Order of two Bloch levels at M in a hexagonal lattice with plane group p31m

A particle in the infinite continuum has H = −∇² + V, with

V = 0.3 C₁ − 0.3 C₂
C₁ = cos(2x − y) + cos(x − 2y) + cos(x + y)
C₂ = sin(3x − 2y) + sin(3x − y) − sin(2x − 3y) − sin(2x + y) − sin(x − 3y) − sin(x + 2y)

The coordinates are the phases bᵢ·r of the cell's reciprocal basis, so ∇² = ∂x² + ∂x∂y + ∂y², with energies in units of ħ²b₁²/2m. Reciprocal vectors G = (h, j) have integer entries, and |G|² = h² + hj + j².

At Bloch vector k = (1/2, 0), sector A is even under (x, y) → (−x, −x + y). Sector B is odd under (−x, −x + y). Bound their lowest levels, E_A and E_B, and Δ = E_B − E_A.

Bounds are rounded outwards (lower ones down, upper ones up), and each term in a sum's upper bound is rounded up. Percentages, and bounds on Δ for this V, come from the printed numbers.

Term by term V ≥ −(0.3×3 + 0.3×6) = −2.7, and subdividing the cell proves V ≥ v = −1.53.

Sector A has symmetrized waves of kinetic energy 0.25, 0.75, 0.75, …, of which ten are needed.

function | kinetic energy t | mean square
f₁ = cos(x/2) | 0.25 | 1/2
f₂ = cos(3x/2 − y) + cos(x/2 + y) | 1.75 | 1
f₃ = cos(3x/2 − 2y) + cos(x/2 − 2y) | 3.25 | 1
f₄ = cos(5x/2 − y) + cos(3x/2 + y) | 4.75 | 1
f₅ = sin(5x/2 − y) − sin(3x/2 + y) | 4.75 | 1
f₆ = sin(5x/2 − 2y) − sin(x/2 + 2y) | 5.25 | 1
f₇ = sin(3x/2 − 3y) | 6.75 | 1/2
f₈ = sin(5x/2 − 3y) + sin(x/2 − 3y) | 7.75 | 1
f₉ = sin(7x/2 − 2y) − sin(3x/2 + 2y) | 9.25 | 1
f₁₀ = sin(7x/2 − y) − sin(5x/2 + y) | 9.75 | 1

C₁f₁ = (1/2) f₂ + (1/2) f₃ + (1/2) f₄
C₂f₁ = (1/2) f₅ + (1/2) f₆ − f₇ − (1/2) f₈ + (1/2) f₉ + (1/2) f₁₀
Vf₁ = 0.15 f₂ + 0.15 f₃ + 0.15 f₄ − 0.15 f₅ − 0.15 f₆ + 0.3 f₇ + 0.15 f₈ − 0.15 f₉ − 0.15 f₁₀

So f₁ has energy θ = 0.25, and squared couplings (after normalization) w₂ = 0.15²×2 = 0.045, w₃ = 0.15²×2 = 0.045, w₄ = 0.15²×2 = 0.045, w₅ = 0.15²×2 = 0.045, w₆ = 0.15²×2 = 0.045, w₇ = 0.3² = 0.09, w₈ = 0.15²×2 = 0.045, w₉ = 0.15²×2 = 0.045 and w₁₀ = 0.15²×2 = 0.045. Orthogonal to f₁, H ≥ t + v ≥ 0.75 − 1.53 = −0.78. By the Schur complement, any E below −0.78 with Σ w/(t + v − E) ≤ θ − E is a lower bound. At E = −0.79 the sum is 0.045/1.01 + 0.045/2.51 + 0.09/4.01 + 0.045/4.51 + 0.09/6.01 + 0.045/7.01 + 0.045/8.51 + 0.045/9.01 ≤ 0.045 + 0.018 + 0.023 + 0.010 + 0.015 + 0.007 + 0.006 + 0.005 = 0.129, and θ − E = 1.04, so E_A ≥ −0.79. Temple's inequality gives nothing from f₁, since −0.78, the bound on the sector's second level, doesn't exceed θ. V averages 0.15 in f₂, so f₁ + u f₂ has energy (0.25 + 0.6 u + 3.8 u²)/(1 + 2 u²), and u = −0.089 gives E_A ≤ 0.23.

Sector B starts at t = 0.25, 1.75, 1.75, …, of which nine are needed.

function | t | mean square
g₁ = sin(x/2) | 0.25 | 1/2
g₂ = sin(3x/2 − y) + sin(x/2 + y) | 1.75 | 1
g₃ = sin(3x/2 − 2y) − sin(x/2 − 2y) | 3.25 | 1
g₄ = cos(5x/2 − y) − cos(3x/2 + y) | 4.75 | 1
g₅ = sin(5x/2 − y) + sin(3x/2 + y) | 4.75 | 1
g₆ = cos(5x/2 − 2y) − cos(x/2 + 2y) | 5.25 | 1
g₇ = cos(5x/2 − 3y) − cos(x/2 − 3y) | 7.75 | 1
g₈ = cos(7x/2 − 2y) − cos(3x/2 + 2y) | 9.25 | 1
g₉ = cos(7x/2 − y) − cos(5x/2 + y) | 9.75 | 1

C₁g₁ = −(1/2) g₂ + (1/2) g₃ + (1/2) g₅
C₂g₁ = (1/2) g₄ + (1/2) g₆ + (1/2) g₇ − (1/2) g₈ − (1/2) g₉
Vg₁ = −0.15 g₂ + 0.15 g₃ − 0.15 g₄ + 0.15 g₅ − 0.15 g₆ − 0.15 g₇ + 0.15 g₈ + 0.15 g₉

Here θ = 0.25, and w₂ = 0.15²×2 = 0.045, w₃ = 0.15²×2 = 0.045, w₄ = 0.15²×2 = 0.045, w₅ = 0.15²×2 = 0.045, w₆ = 0.15²×2 = 0.045, w₇ = 0.15²×2 = 0.045, w₈ = 0.15²×2 = 0.045 and w₉ = 0.15²×2 = 0.045. E must stay below 1.75 − 1.53 = 0.22. At E = −0.03 the sum is 0.045/0.25 + 0.045/1.75 + 0.09/3.25 + 0.045/3.75 + 0.045/6.25 + 0.045/7.75 + 0.045/8.25 ≤ 0.180 + 0.026 + 0.028 + 0.012 + 0.008 + 0.006 + 0.006 = 0.266, and θ − E = 0.28, so E_B ≥ −0.03. Temple fails, as 0.22 ≤ θ. V averages 0.15 in g₂, so g₁ + u g₂ has energy (0.25 − 0.6 u + 3.8 u²)/(1 + 2 u²), and u = 0.089 gives E_B ≤ 0.23.

So far −0.26 ≤ Δ ≤ 1.02, which leaves the order open. Now let P project on a sector's n functions of least kinetic energy, listed above or not. Ritz's upper bound ignores the rest. Schur's lower bound keeps the couplings to them, but lowers V to −1.53 among them. Aronszajn's lowers W = V + 1.53 ≥ 0 to WP(PWP)⁻¹PW, and also bounds the second level, which Temple's inequality needs.

sector | n | Ritz (upper) | Schur | Aronszajn | Temple | (upper − best lower)/splitting | time
A | 1 | 0.25 | −0.79 | −0.79 | no bound | 9626% | 4 ms
A | 3 | 0.25 | −0.04 | −0.01 | no bound | 2407% | 4 ms
A | 8 | 0.211 | 0.132 | 0.136 | −0.974 | 694% | 4 ms
A | 19 | 0.1545 | 0.1493 | 0.1493 | 0.0368 | 48% | 5 ms
A | 45 | 0.150023 | 0.149999 | 0.149999 | 0.148449 | 0.22% | 9 ms
A | 103 | 0.15000039 | 0.15000038 | 0.15000038 | 0.15000018 | 9.3×10⁻⁵% | 22 ms
B | 1 | 0.25 | −0.03 | 0.00 | no bound | 2314% | 4 ms
B | 3 | 0.223 | 0.132 | 0.137 | −0.486 | 796% | 4 ms
B | 8 | 0.192 | 0.152 | 0.154 | 0.013 | 352% | 4 ms
B | 19 | 0.16103 | 0.16078 | 0.16078 | 0.15815 | 2.3% | 5 ms
B | 43 | 0.160816 | 0.160803 | 0.160803 | 0.160560 | 0.12% | 6 ms
B | 95 | 0.16080430 | 0.16080429 | 0.16080429 | 0.16080417 | 9.3×10⁻⁵% | 15 ms

Hence 0.01080390 ≤ Δ ≤ 0.01080392, and A is lower. Among all the levels at this k (uncertified), E_A is band 1 and E_B is band 2.

First-order perturbation theory gives Δ = 0, missing the splitting. Second order gives 0.25 − 0.045/1.5 − 0.045/3 − 0.09/4.5 − 0.045/5 − 0.09/6.5 − 0.045/7.5 − 0.045/9 − 0.045/9.5 ≈ 0.14642 for A, which is provably too low, by about 33% of |Δ|. For B it gives 0.25 − 0.045/1.5 − 0.045/3 − 0.09/4.5 − 0.045/5 − 0.045/7.5 − 0.045/9 − 0.045/9.5 ≈ 0.16026, which is provably too low, by about 5.0% of |Δ|.

By Hellmann–Feynman, ⟨C⟩ is a level's slope in that term's amplitude. Every term has mean 0 in f₁ and g₁. The means in the converged states are uncertified, and the last column is proved.

term | mean in state A | in state B | Δ without the term
C₁ | −0.30 | −0.31 | [0.0140, 0.0141]
C₂ | 0.35 | 0.28 | [−0.000001, 0.000001]